A one-dimensional mixture of three Bose gases and one Fermi gas with contact repulsion

Spinless particles fill an infinite line, with ħ = 1, total density 1 and pair potentials λc δ(x − x′). We bound the ground-state energy per particle, E, at λ = 0.02, 0.2, 0.5 and 2.

Species | Density | Mass | c with A | c with B | c with C | c with D
A (boson) | 0.4 | 1 | 4 | 1 | 0 | 0
B (boson) | 0.4 | 5 | 1 | 3 | 2 | 2
C (boson) | 0.1 | 4 | 0 | 2 | 3 | 1
D (fermion) | 0.1 | 1 | 0 | 2 | 1 | –

Bounds on E and e(γ) are rounded outwards (lower ones down, upper ones up). Gaps come from the printed numbers.

A Lieb–Liniger gas of density n, inverse mass μ and coupling g has the energy density μn³e(γ)/2, with γ = g/(μn). Here e rises from γ at weak coupling to π²/3, and is enclosed from its integral equation, at the unrounded γ. The lowest state of any symmetry is bosonic, so this is a lower bound for any set of species that share μ and g. Split H into such pieces, where the μ's of those that hold a species add to at most its 1/mass, and the g's of those that hold a pair to at most its λc. The pieces' energies add to a lower bound. Like fermions never meet, so their coupling counts as ∞.

λ | Piece | n | μ | g | γ | e(γ) ≥ | Energy
0.02 | BCD | 0.6 | 0.057 | 0.02 | 0.585 | 0.41688 | 0.002566
0.02 | AB | 0.8 | 0.09 | 0.02 | 0.278 | 0.22061 | 0.005083
0.02 | BC | 0.5 | 0.053 | 0.02 | 0.755 | 0.51279 | 0.001699
0.02 | A | 0.4 | 0.91 | 0.06 | 0.165 | 0.13818 | 0.004024
0.02 | C | 0.1 | 0.14 | 0.02 | 1.43 | 0.83279 | 0.000058
0.02 | D | 0.1 | 0.943 | ∞ | ∞ | 3.2898 | 0.001551
So E ≥ 0.01498. Unused coupling: BD 0.02.
0.2 | BCD | 0.6 | 0.063 | 0.2 | 5.29 | 1.815 | 0.01235
0.2 | AB | 0.8 | 0.1 | 0.2 | 2.50 | 1.211 | 0.03100
0.2 | BD | 0.5 | 0.0366 | 0.2 | 10.9 | 2.372 | 0.00543
0.2 | A | 0.4 | 0.9 | 0.6 | 1.67 | 0.9283 | 0.02674
0.2 | C | 0.1 | 0.187 | 0.4 | 21.4 | 2.755 | 0.00026
0.2 | D | 0.1 | 0.9004 | ∞ | ∞ | 3.289 | 0.00148
So E ≥ 0.0772. Unused coupling: BC 0.2.
0.5 | BCD | 0.6 | 0.063 | 0.5 | 13.2 | 2.496 | 0.0170
0.5 | AB | 0.8 | 0.135 | 0.5 | 4.63 | 1.705 | 0.0589
0.5 | BD | 0.5 | 0.002 | 0.5 | 500 | 3.263 | 0.0004
0.5 | A | 0.4 | 0.865 | 1.5 | 4.34 | 1.650 | 0.0457
0.5 | C | 0.1 | 0.187 | 1 | 53.5 | 3.057 | 0.0003
0.5 | D | 0.1 | 0.935 | ∞ | ∞ | 3.289 | 0.0015
So E ≥ 0.123. Unused coupling: BC 0.5.
2 | AB | 0.8 | 0.2 | 2 | 12.5 | 2.461 | 0.1260
2 | CD | 0.2 | 0.25 | 2 | 40.0 | 2.984 | 0.0030
2 | A | 0.4 | 0.8 | 6 | 18.8 | 2.692 | 0.0689
2 | D | 0.1 | 0.75 | ∞ | ∞ | 3.289 | 0.0012
So E ≥ 0.199. Unused coupling: BB 4, BC 4, BD 4, CC 4.

From above, a group of species shares one Lieb–Liniger wavefunction, with μ averaged over its particles and g over its pairs. Groups that overlap are independent, and add the mean field λc n n′ for each two of their species. Separate domains divide the line; n is then the density inside one, and its energy is weighted by its share.

λ | Group | Domain (share) | n | μ | g | γ | e(γ) ≤ | Energy
0.02 | A | 1 (1) | 0.4 | 1 | 0.08 | 0.200 | 0.1647 | 0.005270
0.02 | BC | 1 (1) | 0.5 | 0.21 | 0.0536 | 0.510 | 0.3725 | 0.004889
0.02 | D | 1 (1) | 0.1 | 1 | ∞ | ∞ | 3.290 | 0.001645
Mean field adds 0.005000, so E ≤ 0.01681.
0.2 | A | 1 (1) | 0.4 | 1 | 0.8 | 2.00 | 1.0504 | 0.03361
0.2 | BC | 1 (1) | 0.5 | 0.21 | 0.536 | 5.10 | 1.7861 | 0.02344
0.2 | D | 1 (1) | 0.1 | 1 | ∞ | ∞ | 3.2899 | 0.00164
Mean field adds 0.05000, so E ≤ 0.1087.
0.5 | A | 1 (1) | 0.4 | 1 | 2 | 5.00 | 1.769 | 0.0566
0.5 | BC | 1 (1) | 0.5 | 0.21 | 1.34 | 12.8 | 2.475 | 0.0325
0.5 | D | 1 (1) | 0.1 | 1 | ∞ | ∞ | 3.290 | 0.0016
Mean field adds 0.1250, so E ≤ 0.216.
2 | A | 1 (0.62) | 20/31 | 1 | 8 | 12.4 | 2.456 | 0.2045
2 | CD | 1 (0.62) | 10/31 | 0.625 | ∞ | ∞ | 3.290 | 0.0214
2 | B | 2 (0.38) | 20/19 | 0.2 | 6 | 28.5 | 2.875 | 0.1274
So E ≤ 0.354.

Method | λ = 0.02 | λ = 0.2 | λ = 0.5 | λ = 2
E ≥, pieces of one species (0.03 s per λ) | 0.01032 | 0.0490 | 0.075 | 0.109
E ≥, pieces of up to two species (0.08 s) | 0.01430 | 0.0737 | 0.120 | 0.199
E ≥, pieces of up to three species (0.09 s) | 0.01498 | 0.0772 | 0.123 | 0.199
E ≥, pieces of up to four species (0.09 s) | 0.01498 | 0.0772 | 0.123 | 0.199
E ≤, all independent | 0.01693 | 0.1151 | 0.241 | 0.770
E ≤, one group | 0.99519 | 0.9952 | 0.996 | 0.996
E ≤, all apart | 0.05004 | 0.2419 | 0.402 | 0.652
E ≤, best grouping | 0.01681 | 0.1087 | 0.216 | 0.354
best gap/upper bound | 11% | 29% | 43% | 44%